A four-state model of the C4–C5 spin correlation in 3,4-dimethylenepyrrole, bounded by hand

3,4-Dimethylenepyrrole, C₆H₇N, is the planar ring NH–CH–C(CH₂)–C(CH₂)–CH, numbered 1 to 5 in that order, with C6 on C3 and C7 on C4. The ring atoms lie on a circle in the yz plane, with z pointing from its centre to N1 and numbers increasing from +z towards +y, and outside bonds are radial (120° angles within substituents). Its bonds, and their symmetric copies, are N1–C2 = 1.35, C2–C3 = 1.44, C3–C4 = 1.51, C3–C6 = 1.36, N–H = 1.01 and C–H = 1.09 Å. Take the Coulomb Hamiltonian Ĥ of 8 π electrons (42 more are frozen) in 7 orbitals: π₁² π₂² π₃² π₄² of Hartree–Fock (RHF) in cc-pVDZ, and the 3 virtual π combinations closest to the STO-3G space. A is the C4–C5 spin correlation, the scalar product of the π spins on the two atoms, averaged over its C₂v images. Atomic orbitals are the valence STO-3G functions, projected on the active orbitals and Löwdin-orthogonalized.

Keep only the RHF determinant Φ and the normalized parts π₄² → π₅² of ĤΦ, π₄ → π₇ of AΦ and π₃ π₄ → π₅ π₆ of ĤΦ. In that order, rounding defines a finite model. With rows separated by semicolons, the energy above Φ's, in 0.01 Eh, is
H = [0, 7, 0, 9; 7, 32, −5, −10; 0, −5, 43, 0; 9, −10, 0, 75],
and A = −0.06745 + 0.001B, with
B = [0, 5, 73, 3; 5, −97, 27, −24; 73, 27, −45, −1; 3, −24, −1, 30].
Enclose ⟨B⟩ in the lowest eigenvector ψ of H, whose eigenvalue is E₀. Bounds are rounded outwards.

The bounds on s² and 2sΔ, and the second proof's energy U, are rounded up before they are used. Widths and the percentage come from the printed numbers.

Without its first row and column, H has Gershgorin discs that start at 32 − 5 − 10 = 17, 43 − 5 = 38 and 75 − 10 = 65. By interlacing, its second eigenvalue is at least β = 17. The discs of B give −153 ≤ B ≤ 81. A trial vector with mean energy U and variance σ² is within an angle of ψ whose sine s obeys s² ≤ σ²/(σ² + (β − U)²). If B has mean b and variance Δ² in it, splitting ψ along and across it gives b − 2sΔ − s²(b + 153) ≤ ⟨B⟩ ≤ b + 2sΔ + s²(81 − b).

Φ itself has U = b = 0, σ² = 7² + 9² = 130 and Δ² = 5² + 73² + 3² = 5363. So s² ≤ 130/(130 + 17²) ≈ 0.311, 2sΔ ≤ 81.7, and ⟨B⟩ lies in [−130, 107].

First-order perturbation theory gives (1, −7/32, 0/43, −9/75), and 20 times that rounds to v = (20, −4, 0, −2). Then v·v = 420, Hv = (−46, 32, 20, 70) and Bv = (−26, 536, 1354, 96), so U = −1188/420 ≈ −2.8286, σ² = 8440/420 − U² ≈ 12.094, b = −2856/420 ≈ −6.800 and Δ² = 2130504/420 − b² ≈ 5026. So s² ≤ 12.094/(12.094 + 19.829²) ≈ 0.0299, 2sΔ ≤ 24.6, and ⟨B⟩ lies in [−36, 21].

Correcting each entry but the first by its residual over H_ii − U gives (20, −4 − 20.7/34.8, −20/45.8, −2 − 64.3/77.8), and 5 times that rounds to v = (100, −23, −2, −14). Then v·v = 10729, Hv = (−287, 114, 29, 80) and Bv = (−303, 3013, 6783, 434), so U = −32500/10729 ≈ −3.029173, σ² = 102606/10729 − U² ≈ 0.38754, b = −119241/10729 ≈ −11.114 and Δ² = 55367423/10729 − b² ≈ 5037. So s² ≤ 0.38754/(0.38754 + 20.029²) ≈ 0.000966, 2sΔ ≤ 4.42, and ⟨B⟩ lies in [−15.7, −6.6].

A second proof needs no gap. If H + λB − L is positive, its mean in ψ gives λ⟨B⟩ ≥ L − E₀ ≥ L − U, with U = −3.029 from the last v. Each L is just under the lowest eigenvalue of H + λB, found numerically, at the best of 12 round λ of each sign. For λ = 0.01 and L = −3.181 that matrix is [3.181, 7.05, 0.73, 9.03; 7.05, 34.211, −4.73, −10.24; 0.73, −4.73, 45.731, −0.01; 9.03, −10.24, −0.01, 78.481]. Eliminating from the last row up, exactly but shown rounded, leaves [2.142, 8.2282, 0.7312; 8.2282, 32.8749, −4.7313; 0.7312, −4.7313, 45.731], then [2.1303, 8.3039; 8.3039, 32.3854], and finally 2.1303 − 8.3039²/32.3854 ≈ 0.001. All pivots are positive, so ⟨B⟩ ≥ (−3.181 + 3.029)/0.01 = −15.2.

For λ = −0.01 and L = −2.925 that matrix is [2.925, 6.95, −0.73, 8.97; 6.95, 35.895, −5.27, −9.76; −0.73, −5.27, 46.375, 0.01; 8.97, −9.76, 0.01, 77.625]. Eliminating from the last row up, exactly but shown rounded, leaves [1.8885, 8.0778, −0.7312; 8.0778, 34.6678, −5.2687; −0.7312, −5.2687, 46.375], then [1.8769, 7.9948; 7.9948, 34.0693], and finally 1.8769 − 7.9948²/34.0693 ≈ 0.0009. All pivots are positive, so ⟨B⟩ ≤ (−2.925 + 3.029)/(−0.01) = −10.4.

The second proof's interval is 1.9 times narrower than the first proof's best. Together they put ⟨B⟩ in [−15.2, −10.4], and this model's ⟨A⟩ in [−0.08265, −0.07785]. Diagonalization (uncertified) gives E₀ = −3.039, a second eigenvalue of 30.3 against β = 17, and ⟨B⟩ = −12.787, of whose size the width is 38%. With all ¹A₁ states of these orbitals, ⟨A⟩ would be −0.1115; the bounds cover neither the truncation nor the rounding.